Intermediate Hamiltonians for a well behind a barrier in two dimensions

In the continuum in two dimensions, H = −∇² + V(r) (ħ = 1, mass ½), with V(r) = 3(r − 3)e^(−r). Bound the lowest level E with m = 0 and with |m| = 1, by splitting off a solvable Coulomb Hamiltonian H₀ and projecting the rest on N functions. Errors, in brackets, are relative to the binding energy.

Bounds are rounded outwards (lower ones down, upper ones up), and the Sturmians' κ and Z in the safe direction. Errors come from the printed numbers.

Write H = H₀ + W with W > 0. By Cauchy–Schwarz, W ≥ Σ|i⟩(B⁻¹)ᵢⱼ⟨j| for any N functions, where Bᵢⱼ = ⟨i|1/W|j⟩. Bazley takes H₀'s lowest eigenstates, so the levels are bounded below by those of an N×N matrix, but capped at the first level of H₀ that is left out. Ritz's upper bound uses ⟨i|W|j⟩ in place of B⁻¹. Integrals and eigenvalues are enclosed in interval arithmetic, and errors are measured from the middle of a validated node count's interval. The tables give that matrix's lowest eigenvalue, the cap, and the resulting bounds.

For m = 0, −2.3212346 < E < −2.3212345. The base potential −2.6/r leaves W = 2.6/r + (3r − 9)e^(−r). H₀'s levels begin −6.76, −169/225 and −0.2704, and its first two reduced radial functions are √r e^(−13r/5) and (1 − 26r/15)√r e^(−13r/15). In the first, ⟨1/W⟩ ≈ 0.999331, whose inverse 1.00067 replaces ⟨W⟩ = 5861258/744775 ≈ 7.86984. For N = 2, with normalized functions, B ≈ [[0.999331, −0.204799], [−0.204799, 1.31008]] and B⁻¹ ≈ [[1.03379, 0.161608], [0.161608, 0.788576]].
N | matrix's lowest | cap | lower | Ritz
1 | −5.759 | −169/225 | −5.76 (148%) | 1.11 (148%)
2 | −5.731 | −0.2704 | −5.74 (147%) | −0.72 (69%)
3 | −5.725 | −169/1225 | −5.73 (147%) | −0.79 (66%)
4 | −5.723 | −169/2025 | −5.73 (147%) | −0.81 (65%)
6 | −5.722 | −0.04 | −5.73 (147%) | −0.82 (65%)

Bound Coulomb states are not complete, but the Sturmians Sₙ, which are √r e^(−κr) times Laguerre polynomials orthonormal in the weight 1/r, are. With a base −Z/r, they make H₀ + κ² diagonal, with entries 2κ(n + 0.5) − Z for n = 0, 1, …. Projecting W on Sₙ/r then proves E ≥ −κ² if that diagonal plus B⁻¹ is positive, and no omitted entry is negative. Any Z ≥ 2.4 keeps W positive, and Z is taken about as large as the omitted entries allow. The Ritz column uses its own κ, at which −κ² is its result. For N = 1, κ = 1.56 and Z = 4.6 give the entries −3.04 and 0.08, and B⁻¹ ≈ 3.04114 lifts the first to 0.0011. For N = 2, κ = 1.5257 and Z = 7.6 give the entries −6.0743, −3.0229 and 0.0285. Then B ≈ [[0.16357955, −0.013196894], [−0.013196894, 0.16448459]], and the sum [[0.0787609, 0.493671], [0.493671, 3.09630]] has determinant 0.00016.
N | κ | Z | lower | Sturmian Ritz | time
1 | 1.56 | 4.6 | −2.44 (5.1%) | −2.04 (12%) | 0.1 s
2 | 1.5257 | 7.6 | −2.3278 (0.28%) | −2.21 (4.8%) | 0.3 s
3 | 1.52371 | 10.6 | −2.32170 (0.020%) | −2.309 (0.53%) | 0.4 s
4 | 1.523617 | 13 | −2.32141 (0.0076%) | −2.32065 (0.025%) | 0.6 s
6 | 1.5235688 | 19 | −2.321262 (0.0012%) | −2.32104 (0.0084%) | 1 s
From below, one Sturmian beats the best result with six bound states.

For |m| = 1, −0.01462 < E < −0.01461. With the base −2.6/r, H₀'s levels begin −169/225, −0.2704 and −169/1225, and its first two reduced radial functions are r^(3/2) e^(−13r/15) and (1 − 26r/75)r^(3/2) e^(−13r/25). In the first, ⟨1/W⟩ ≈ 1.47767, whose inverse 0.676741 replaces ⟨W⟩ ≈ 0.756742. For N = 2, with normalized functions, B ≈ [[1.47767, −0.0518964], [−0.0518964, 2.70144]] and B⁻¹ ≈ [[0.677198, 0.0130094], [0.0130094, 0.370423]].
N | matrix's lowest | cap | lower | Ritz
1 | −0.07437 | −0.2704 | −0.271 (1750%) | 0.0057 (139%)
2 | −0.07488 | −169/1225 | −0.138 (844%) | −0.0013 (91%)
3 | −0.07494 | −169/2025 | −0.0835 (471%) | −0.0048 (67%)
4 | −0.07494 | −169/3025 | −0.0750 (413%) | −0.0048 (67%)
6 | −0.07493 | −169/5625 | −0.0750 (413%) | −0.0050 (66%)
The cap sets the lower bound on E at N = 1, 2 and 3.

The deeper base −3/r, tuned for N = 6, has the levels −1, −0.36 and −9/49. In its lowest state, ⟨1/W⟩ ≈ 1.036412, whose inverse 0.964867 replaces ⟨W⟩ = 82/81 ≈ 1.01235. For N = 2, with normalized functions, B ≈ [[1.036412, −0.08907872], [−0.08907872, 1.993247]] and B⁻¹ ≈ [[0.968588, 0.0432864], [0.0432864, 0.503628]].
N | matrix's lowest | cap | lower | Ritz
1 | −0.03513 | −0.36 | −0.360 (2360%) | 0.0124 (185%)
2 | −0.04153 | −9/49 | −0.184 (1160%) | −0.0075 (49%)
3 | −0.04178 | −1/9 | −0.1112 (661%) | −0.0099 (32%)
4 | −0.04178 | −9/121 | −0.0744 (409%) | −0.0099 (32%)
6 | −0.04178 | −0.04 | −0.0418 (186%) | −0.0100 (32%)
The cap sets the lower bound on E at N = 1, 2, 3 and 4.

With Sturmians, the entries are 2κ(n + 1.5) − Z. For N = 1, κ = 0.52 and Z = 2.6 give the entries −1.04 and 0, and B⁻¹ ≈ 1.18547 lifts the first to 0.15. For N = 2, κ = 0.396 and Z = 2.69 give the entries −1.502, −0.71 and 0.082. Then B ≈ [[0.570087, 0.261323], [0.261323, 0.692663]], and the sum [[0.618905, −0.800160], [−0.800160, 1.03558]] has determinant 0.00067.
N | κ | Z | lower | Sturmian Ritz | time
1 | 0.52 | 2.6 | −0.271 (1750%) | none found | 0.1 s
2 | 0.396 | 2.69 | −0.157 (974%) | none found | 0.4 s
3 | 0.322 | 2.87 | −0.1037 (610%) | none found | 0.6 s
4 | 0.277 | 3.04 | −0.0768 (425%) | none found | 0.8 s
6 | 0.225 | 3.35 | −0.0507 (247%) | none found | 1.3 s
From below, these Sturmians don't beat the best result with six bound states.